Closed walks for free fermions on a graph of ten sites and 13 bonds

Each site has one fermion mode, and the number of particles is free. Enclose the lowest eigenvalue E₀ of
  (a) H = (−c₁†c₂ − c₁†c₃ − c₂†c₄ − c₃†c₅ − 2c₄†c₅ − 2c₄†c₆ + c₄†c₇ + c₅†c₇ − 2c₅†c₈ − 2c₆†c₉ − 2c₇†c₉ − 2c₇†c₁₀ − 2c₈†c₁₀ + h.c.)
  (b) H = (−c₁†c₂ − c₁†c₃ − 2c₂†c₄ − 2c₃†c₅ − c₄†c₅ − c₄†c₆ + c₄†c₇ + c₅†c₇ − c₅†c₈ + c₆†c₉ + c₇†c₉ + c₇†c₁₀ + c₈†c₁₀ + h.c.)

Bounds, including intermediate ones, are rounded outwards (lower ones down, upper ones up). Percentages come from the rounded numbers as printed.

(a) Let T be the one-particle matrix. Filling its negative levels gives E₀ = (tr T − S)/2, with S = tr |T|. S is bounded through the traces of powers of T, which are sums over closed walks. Here tr T = 0. Applied to each site's unit vector, T, T² and T³ give
  site 1: (0, −1, −1, 0, 0, 0, 0, 0, 0, 0), (2, 0, 0, 1, 1, 0, 0, 0, 0, 0), (0, −3, −3, −2, −2, −2, 2, −2, 0, 0)
  site 2 (and 3, in another order): (−1, 0, 0, −1, 0, 0, 0, 0, 0, 0), (0, 2, 1, 0, 2, 2, −1, 0, 0, 0), (−3, 0, −2, −11, −2, 0, 2, −4, −2, 2)
  site 4 (and 5): (0, −1, 0, 0, −2, −2, 1, 0, 0, 0), (1, 0, 2, 10, 1, 0, −2, 4, 2, −2), (−2, −11, −2, −4, −32, −24, 11, 2, 4, −4)
  site 6 (and 8): (0, 0, 0, −2, 0, 0, 0, 0, −2, 0), (0, 2, 0, 0, 4, 8, 2, 0, 0, 0), (−2, 0, −4, −24, 2, 0, 4, −8, −20, −4)
  site 7: (0, 0, 0, 1, 1, 0, 0, 0, −2, −2), (0, −1, −1, −2, −2, 2, 10, 2, 0, 0), (2, 2, 2, 11, 11, 4, −4, 4, −24, −24)
  site 9 (and 10): (0, 0, 0, 0, 0, −2, −2, 0, 0, 0), (0, 0, 0, 2, −2, 0, 0, 0, 8, 4), (0, −2, 2, 4, −4, −20, −24, −4, 0, 0)
Their squared norms add up to tr T² = 2 + 2·2 + 2·10 + 2·8 + 10 + 2·8 = 68, tr T⁴ = 6 + 2·14 + 2·134 + 2·88 + 118 + 2·88 = 772 and tr T⁶ = 38 + 2·166 + 2·1902 + 2·1096 + 1454 + 2·1032 = 9884. By Hölder's inequality, √((tr T²)³/tr T⁴) ≤ S ≤ √(n tr T²) for n sites. That is √(68³/772) ≤ S ≤ √(10·68), or 20.1815 ≤ S ≤ 26.0769.

By the rows' sums of absolute values, every level has a size x between 0 and 6. Sum over the levels a polynomial that is nonnegative there, and whose only odd power is x:
  (2x − 5)²(6 − x)(x + 11) = −4x⁴ + 339x² − 1445x + 1650, so S ≤ (−4·772 + 339·68 + 1650·10)/1445 ≤ 25.2347
  (x² − 5x + 5)²(x² + 10x + 30) = x⁶ − 35x⁴ + 575x² − 1250x + 750, so S ≤ (9884 − 35·772 + 575·68 + 750·10)/1250 = 23.5712
Finally, E₀ = −S/2.

Hence −11.7856 ≤ E₀ ≤ −10.0907, a gap of 17% of the upper bound's depth below the spectrum's mean (at 0). Numerically (uncertified) E₀ ≈ −11.5460, so the upper bound has 86% of the slack.

(b) Here tr T = 0. Applied to each site's unit vector, T, T² and T³ give
  site 1: (0, −1, −1, 0, 0, 0, 0, 0, 0, 0), (2, 0, 0, 2, 2, 0, 0, 0, 0, 0), (0, −6, −6, −2, −2, −2, 4, −2, 0, 0)
  site 2 (and 3): (−1, 0, 0, −2, 0, 0, 0, 0, 0, 0), (0, 5, 1, 0, 2, 2, −2, 0, 0, 0), (−6, 0, −4, −16, −4, 0, 2, −2, 0, −2)
  site 4 (and 5): (0, −2, 0, 0, −1, −1, 1, 0, 0, 0), (2, 0, 2, 7, 1, 0, −1, 1, 0, 1), (−2, −16, −4, −2, −13, −7, 9, 0, −1, 0)
  site 6 (and 8): (0, 0, 0, −1, 0, 0, 0, 0, 1, 0), (0, 2, 0, 0, 1, 2, 0, 0, 0, 0), (−2, 0, −2, −7, 0, 0, 1, −1, 2, 0)
  site 7: (0, 0, 0, 1, 1, 0, 0, 0, 1, 1), (0, −2, −2, −1, −1, 0, 4, 0, 0, 0), (4, 2, 2, 9, 9, 1, −2, 1, 4, 4)
  site 9 (and 10): (0, 0, 0, 0, 0, 1, 1, 0, 0, 0), (0, 0, 0, 0, 1, 0, 0, 0, 2, 1), (0, 0, −2, −1, 0, 2, 4, 0, 0, 0)
So tr T² = 2 + 2·5 + 2·7 + 2·2 + 4 + 2·2 = 38, tr T⁴ = 12 + 2·38 + 2·61 + 2·9 + 26 + 2·6 = 266 and tr T⁶ = 104 + 2·336 + 2·580 + 2·63 + 224 + 2·25 = 2336. By Hölder's inequality, √(38³/266) ≤ S ≤ √(10·38), or 14.3626 ≤ S ≤ 19.4936.

Now x ≤ 5:
  (x − 2)²(5 − x)(x + 9) = −x⁴ + 57x² − 196x + 180, so S ≤ (−266 + 57·38 + 180·10)/196 = 925/49 ≤ 18.8776
  (x² − 4x + 3)²(x² + 8x + 19) = x⁶ − 23x⁴ + 235x² − 384x + 171, so S ≤ (2336 − 23·266 + 235·38 + 171·10)/384 = 1143/64 ≤ 17.8594
  x(2x − 5)²(5 − x)(8x² + 80x + 225) = −32x⁶ + 1300x⁴ − 18125x² + 28125x, so S ≥ (32·2336 − 1300·266 + 18125·38)/28125 ≥ 14.8516
Finally, E₀ = −S/2.

Hence −8.9297 ≤ E₀ ≤ −7.4258, a gap of 20% of the upper bound's depth below the spectrum's mean (at 0). Numerically E₀ ≈ −8.6908, so the upper bound has 84% of the slack.